Delsarte–Yudin and Cohn–Woo three-point bounds for 21 particles on the sphere S⁴ with the Yukawa repulsion exp(−3r)/r

N = 21 classical particles lie on the unit sphere in ℝ⁵, and r is the chord between two. The energy E sums exp(−3r)/r over all 210 pairs, and E₀ is its minimum.

Bounds are rounded outwards (lower ones down, upper ones up). The percentages that pairs and triples leave or close come from the printed bounds.

Write exp(−3r)/r as f(t), with t = x·y = 1 − r²/2. The zonal polynomials of S⁴ are P₁ = t, P₂ = (5t² − 1)/4, P₃ = (7t³ − 3t)/4, P₄ = (21t⁴ − 14t² + 1)/8, P₅ = (33t⁵ − 30t³ + 5t)/8, … By the addition theorem, each structure factor S_k = 1 + (2/21) Σ_pairs P_k(t) is a sum of squares. For h = Σ c_k P_k,
E = 220.5 c₀ − 10.5 h(1) + Σ_pairs (f − h) + 10.5 Σ_(k≥1) c_k S_k,
so E₀ ≥ 220.5 c₀ − 10.5 h(1) if h ≤ f and c₁, c₂, … ≥ 0.

Where should h touch f? The uniform moments are ⟨t^j⟩ = 0, 1/5, 0, 3/35, 0, … If S₁ to S_m vanished, a particle's 20 partners would have Σ t^j = 21⟨t^j⟩ − 1 = −1, 16/5, −1, 4/5, −1, … up to j = m. Rule m, the Gauss or Radau quadrature for these sums, puts w partners at each root t of a polynomial. As f's derivatives are nonnegative, its Hermite interpolant there is an h ≤ f. Each has c_k ≥ 0, and proves E₀ ≥ 10.5 Σ w f. The last column is the rule's own 1 + Σ w P_(m+1)(t), which no real configuration can make negative. All entries are calculated from the unrounded t and w.
m | polynomial | t (w) | f(t) | lower bound | S_(m+1)
1 | 20t + 1 | −1/20 (20) | 0.008930 | 1.87 | −3.9
2 | (t + 1)(95t − 11) | −1 (2.97), 0.116 (17.03) | 0.001239, 0.01392 | 2.527 | −3.4
3 | 75t² + 20t − 11 | −0.539 (7.95), 0.272 (12.05) | 0.002952, 0.02221 | 3.0576 | −0.17
4 | (t + 1)(77t² + 18t − 11) | −1 (0.18), −0.513 (8.03), 0.279 (11.8) | 0.001239, 0.003116, 0.02268 | 3.0743 | 2.3
At m = 5, 7t³ + 70t² + 17t − 10 has a root outside (−1, 1). Rule 4 has S₆ = 2.2, S₇ = −0.37, S₈ = 0.77, S₉ = 1.2, S₁₀ = 1.3. Imposing S_k ≥ 0 up to k = 18 gives 3.0768.

For an explicit h of degree 4, round the nodes to −1, −0.5, −0.5, 0.3, 0.3 (doubled where h is tangent). Calculated unrounded and shown to 6 decimals, f's divided differences are
order 0: 0.001239, 0.003197, 0.003197, 0.024285, 0.024285
order 1: 0.003916, 0.006604, 0.02636, 0.078921
order 2: 0.005376, 0.024696, 0.065701
order 3: 0.014862, 0.051257
order 4: 0.027997
h = 0.001239 + 0.003916(t + 1) + 0.005376(t + 1)(t + 0.5) + 0.014862(t + 1)(t + 0.5)² + 0.027997(t + 1)(t + 0.5)²(t − 0.3)
= 0.009459 + 0.027056t + 0.053296t² + 0.062456t³ + 0.027997t⁴
= 0.022518 + 0.053823 P₁ + 0.057569 P₂ + 0.035689 P₃ + 0.010665 P₄.
Here f − h = (t + 1)(t + 0.5)²(t − 0.3)² f⁽⁵⁾(ξ)/120 ≥ 0, h(1) = 0.180264 and E₀ ≥ 3.072.

Could real particles follow rule 4? Call its shells A, B, C. The polynomials ℓ_a = Σ ℓ_ak P_k that are 1 on shell a and 0 on the others are 0.0917 + 0.375 P₁ + 1.2833 P₂, 0.2041 − 1.8699 P₁ − 2.074 P₂, 0.7042 + 1.4949 P₁ + 0.7907 P₂. Sums of their products would be uniform averages, so a pair in shell c, at t, would carry 21 Σ ℓ_ak ℓ_bk P_k(t)/n_k − ℓ_a(1)δ_bc − ℓ_b(1)δ_ac triangles with the other sides a and b, where n_k = 1, 5, 14 counts harmonics. The table uses the unrounded t and ℓ, and takes each triangle on one of its sides.
ab on c | Gram determinant | count
AA on A | −4 | −1.444
AB on A | −2.288 | 3.085
AC on A | −0.52 | −2.467
BB on A | −1.051 | −7.358
BC on A | −0.055 | 12.299
CC on A | −0.311 | 1.966
BB on B | −0.057 | 1.334
BC on B | 0.543 | 5.853
CC on B | 0.502 | 5.677
CC on C | 0.81 | 6.907
The count is negative for AA on A, AC on A and BB on A. The count is positive, although a negative determinant forbids the triangle, for AB on A, BC on A, CC on A and BB on B.

For three distinct particles x, y, z let u = x·y, v = x·z, p = y·z − uv and q = (1 − u²)(1 − v²). The zonal polynomials of the azimuths about x become Q₀ = 1, Q₁ = p, Q₂ = (4p² − q)/3, Q₃ = 2p³ − pq, Q₄ = (16p⁴ − 12p²q + q²)/5, Q₅ = (16p⁵ − 16p³q + 3pq²)/3, … Averaged over triples, M_k[i, j] = 19⟨u^i v^j Q_k⟩ + ⟨u^(i+j) (1 − u²)^k⟩ is positive semidefinite, by the same addition theorem, and the Gram determinant requires q ≥ p². A semidefinite program adds this up to total degree D, and interval arithmetic verifies its bound.
D | moments | nearest shells t (w) with w > 0.06, uncertified | lower bound | seconds
8 | 40 | −0.74 (1.1), −0.48 (7.2), 0.28 (11.3), 0.36 (0.4) | 3.08042 | 0.3
10 | 66 | −0.73 (0.9), −0.51 (6.8), −0.18 (0.9), 0.28 (11.4) | 3.08515 | 0.7
12 | 101 | −0.73 (0.8), −0.54 (5.7), −0.34 (1.8), 0.12 (1.3), 0.29 (10.5) | 3.08729 | 2.4
14 | 146 | …, −0.56 (4.3), −0.43 (3), −0.06 (0.6), 0.24 (4.4), 0.31 (7) | 3.08828 | 7.1
16 | 203 | …, −0.5 (4.9), −0.22 (1.2), 0.14 (0.5), 0.27 (9.1), 0.34 (2) | 3.088951 | 20

The best of 1000 numerical descents has, numerically, 2 kinds of site (15 + 6). Its pairs lie at t = −0.632 (×30), −1/2 (×45), −1/5 (×15), 1/4 (×60), 0.316 (×60), where f = 0.002448, 0.003197, 0.006187, 0.02071, 0.02561 (at the unrounded t). Its verified energy gives 3.088951 ≤ E₀ ≤ 3.089549. Pairs alone leave 0.41% of the upper bound. Triples close 28.4% of that at D = 8, 65.5% at D = 10, 82.3% at D = 12, 90.0% at D = 14 and 95.3% at D = 16, leaving 0.019%.

At D = 10 the gain over pairs (uncertified) falls to 80% without M₀, 21% without M₁, 44% without M₂ and 43% without M₃. It stays above 95% without any one of q ≥ p², M₄ and M₅. At D = 16, S₁ to S₈ are 0, 0, 0.00014, 0.019, 2.5, 1.7, 0.12, 0.65 in the relaxed optimum (where 0 means under 10⁻⁴) and 0, 0, 6.7×10⁻⁵, 0.018, 2.5, 1.7, 0.14, 0.69 in the trial. On the trial, the certificate's slack comes from M₂ (50%), M₃ (24%), penalized triangles (22%) and smaller terms (4%). No pair's slack can exceed the gap, so interval bounds on it show that a ground state has every r ≥ 0.64.